Bose–Hubbard model on the body-centred tetragonal lattice at fixed chemical potential: moment bootstrap

Each site of the infinite body-centred tetragonal lattice (square layers, each site above the centre of a square) holds any number of bosons, n = b†b. A site has 4 in-plane bonds and 8 interlayer bonds.
H = −Σ_in-plane (b_i†b_j + h.c.) − 2 Σ_interlayer (b_i†b_j + h.c.) + 50 Σ n_i(n_i − 1) − 39 Σ n_i.
Bound e, the lowest energy per site over all particle numbers.

Bounds and proved ranges are rounded outwards (lower ends down, upper ends up). Gaps come from the rounded bounds.

For a first lower bound, dropping (b_i − b_j)†(b_i − b_j) ≥ 0 from every bond leaves 50n(n − 1) − 59n on each site. For n = 0, 1, 2, … this convex function starts 0, −59, −18, 123, so e ≥ −59.

Trial states give the upper bounds −39.33 from a mean-field product with ⟨n⟩ = 1.00 and |⟨b⟩| = 0.47; −39.46 from a product of clusters of 4 sites. A pair gas starts from n = 1 everywhere, with energy −39. Exciting a bond to the normalized first-order correction to its two sites costs Δ = 100, with matrix element τ = 2 and 4 on in-plane and interlayer bonds. Let ψ be the square root of a distribution that excites disjoint bonds with weight y² each, y = 0.019 and 0.039. As ψ ≥ 0 and no off-diagonal element of H is positive, other hops can be dropped, and a bond that is excited with probability w adds at most w(Δ − 2τ/y). The monomer–dimer recursion gives w ≥ 0.0003516 and 0.001483. With 2 and 4 bonds per site that adds at most −0.70, so e ≤ −39.70.

The bootstrap works with the moments of a large periodic lattice's ground state, which stays a ground state when averaged over the space group, complex conjugation and the global phase. Let 1 be a neighbour of site 0 across an in-plane bond and 2 be a neighbour across an interlayer bond, and average over the choices. Then
e = −39⟨n⟩ + 50⟨b†²b²⟩ − 4⟨b₀†b₁⟩ − 16⟨b₀†b₂⟩.
Minimizing this under constraints that the ground state obeys gives a lower bound. For any operators O, the matrix ⟨O†O′⟩ is positive (positivity), and ⟨[H, O]⟩ = 0 (stationarity). As no O can lower the energy, the matrix G(O, O′) = ½⟨O†[H, O′] + O′†[H, O]⟩ is positive too (stability). For example,
G(b, b) = 39⟨n⟩ − 100⟨b†²b²⟩ + 4⟨b₀†b₁⟩ + 16⟨b₀†b₂⟩
G(b†, b†) = −39 + 161⟨n⟩ + 100⟨b†²b²⟩ − 4⟨b₀†b₁⟩ − 16⟨b₀†b₂⟩
G(n, n) = 4⟨b₀†b₁⟩ + 16⟨b₀†b₂⟩
G(b², b²) = −22⟨b†²b²⟩ − 200⟨b†³b³⟩ + 8⟨b₀†²b₀b₁⟩ + 32⟨b₀†²b₀b₂⟩
G(b†b², b†b²) = −61⟨b†²b²⟩ − 261⟨b†³b³⟩ − 100⟨b†⁴b⁴⟩ + 8⟨b₀†²b₀b₁⟩ + 32⟨b₀†²b₀b₂⟩ + 4⟨b₀†³b₀²b₁⟩ + 16⟨b₀†³b₀²b₂⟩
G(b†², b†²) = 44 + 1288⟨n⟩ + 1222⟨b†²b²⟩ + 200⟨b†³b³⟩ − 16⟨b₀†b₁⟩ − 64⟨b₀†b₂⟩ − 8⟨b₀†²b₀b₁⟩ − 32⟨b₀†²b₀b₂⟩
G(b, b†b²) = −61⟨b†²b²⟩ − 100⟨b†³b³⟩ + 4⟨b₀†²b₀b₁⟩ + 16⟨b₀†²b₀b₂⟩

The first rung is positivity for the operators 1, b₀², b₀³, and b, b† and n on site 0 and its 12 neighbours. Later rungs add stationarity and stability, which grow with the moments in use, and these groups of operators with their adjoints (not counting any that the first rung has):
hops (24 operators): b_i†b_j, n_j on bonds at site 0
cubics (122 operators): b_i, n_i b_i, n_i b_j, b_i†b_j² on the hops' bonds
pairs (49 operators): b_i², b_i b_j there
quartics (73 operators): b_i†²b_i², b_i†²b_i b_j, n_i n_j there
integers: ⟨O†(n₀ − m)(n₀ − m − 1)O′⟩ is positive, for m = 0…3 and O of degree 2 or less
Each dual certificate is checked in interval arithmetic. Its residual is controlled by a priori bounds ⟨b†ᵏbᵏ⟩ ≤ 1.6, 0.94, 0.31, 0.17, … for k = 1, 2, …, which follow from G(bᵏ, bᵏ) ≥ 0.

Each row keeps the earlier constraints. Where there was a choice, the first column shows the gap that each candidate would leave, and the best was taken. Gaps to −39.70 are relative to the size of the best trial state's retained hopping energy, which is 1.36.
gap if added | added | moments | largest matrix | e ≥ | gap | seconds (other candidates excluded)
– | first rung | 19 | 14 | −59.41 | 1449% | 0.03
– | stationarity and stability | 36 | 14 | −59.41 | 1449% | 0.03
hops 229%, cubics 204%, pairs 1443%, quartics 920%, integers 1449%* | cubics | 202 | 74 | −42.47 | 204% | 0.3
hops 131%, pairs 194%, quartics 133%, integers 119% | integers | 367 | 74 | −41.32 | 119% | 0.6
hops 119%*, pairs 119%*, quartics 113% | quartics | 486 | 87 | −41.24 | 113% | 1
hops 88%, pairs 107% | hops | 2486 | 111 | −40.89 | 88% | 49
– | pairs | 2486 | 111 | −40.88 | 87% | 57
The last rung has 110 stationarity equations. Its gap is 205% without stability, 119%* without quartics, 107% without hops, 96% without cubics, 88% without integers, 88% without pairs and 88% without stationarity. An asterisk means that the solver stalled short of the optimum, and the entry is the best that was certified with those constraints or some of them.

Some optimal moments of the first and last rungs follow. They are uncertified, and quantities at an optimum use their unrounded values. Extremizing a moment on the last rung, with the energy held below the best trial state's, proves a range for it. A dash marks a first-rung moment that isn't in e, or a range that wasn't calculated.
moment | first rung | last rung | proved range
⟨n⟩ | 1.090 | 0.990 | 0.940 to 1.037
⟨b†²b²⟩ | 0.10 | 0.08 | 0.01 to 0.15
⟨b₀†b₁⟩ | 1.09 | 0.30 | 0.01 to 0.41
⟨b₀†b₂⟩ | 1.090 | 0.321 | –
⟨n₀n₁⟩ | – | 0.975 | –
⟨b†³b³⟩ | – | 0.002 | –
At the last optimum, G(b, b†b²)² ≤ G(b, b) G(b†b², b†b²) reads 1.69² ≤ 36.8 × 1.59. The bounds leave open whether the density is exactly 1. In all, −40.88 ≤ e ≤ −39.70. Fitted to the last rung's moments, the operator A ≈ b₀ + 5.7n₀b₀ + 0.045 Σ_in-plane b_j − 0.063 Σ_interlayer b_j + 0.072n₀ Σ_in-plane b_j + 0.023n₀ Σ_interlayer b_j − 0.51 Σ_in-plane n_j b_j − 0.78 Σ_interlayer n_j b_j has ⟨A†A⟩ = 0.00034 before rounding, against 0.99 for its first term alone, so its square is a nearly tight constraint.

With stationarity, stability, cubics, integers and quartics added, at other chemical potentials:
coefficient of Σ n | e ≥ | trial state's e | ⟨n⟩
11 | −1.73 | −1.35 | 0.20 to 0.41
−14 | −17.35 | −16.13 | 0.71 to 0.98
−64 | −67.67 | −65.74 | 1.00 to 1.27
−89 | −100.55 | −97.90 | 1.26 to 1.67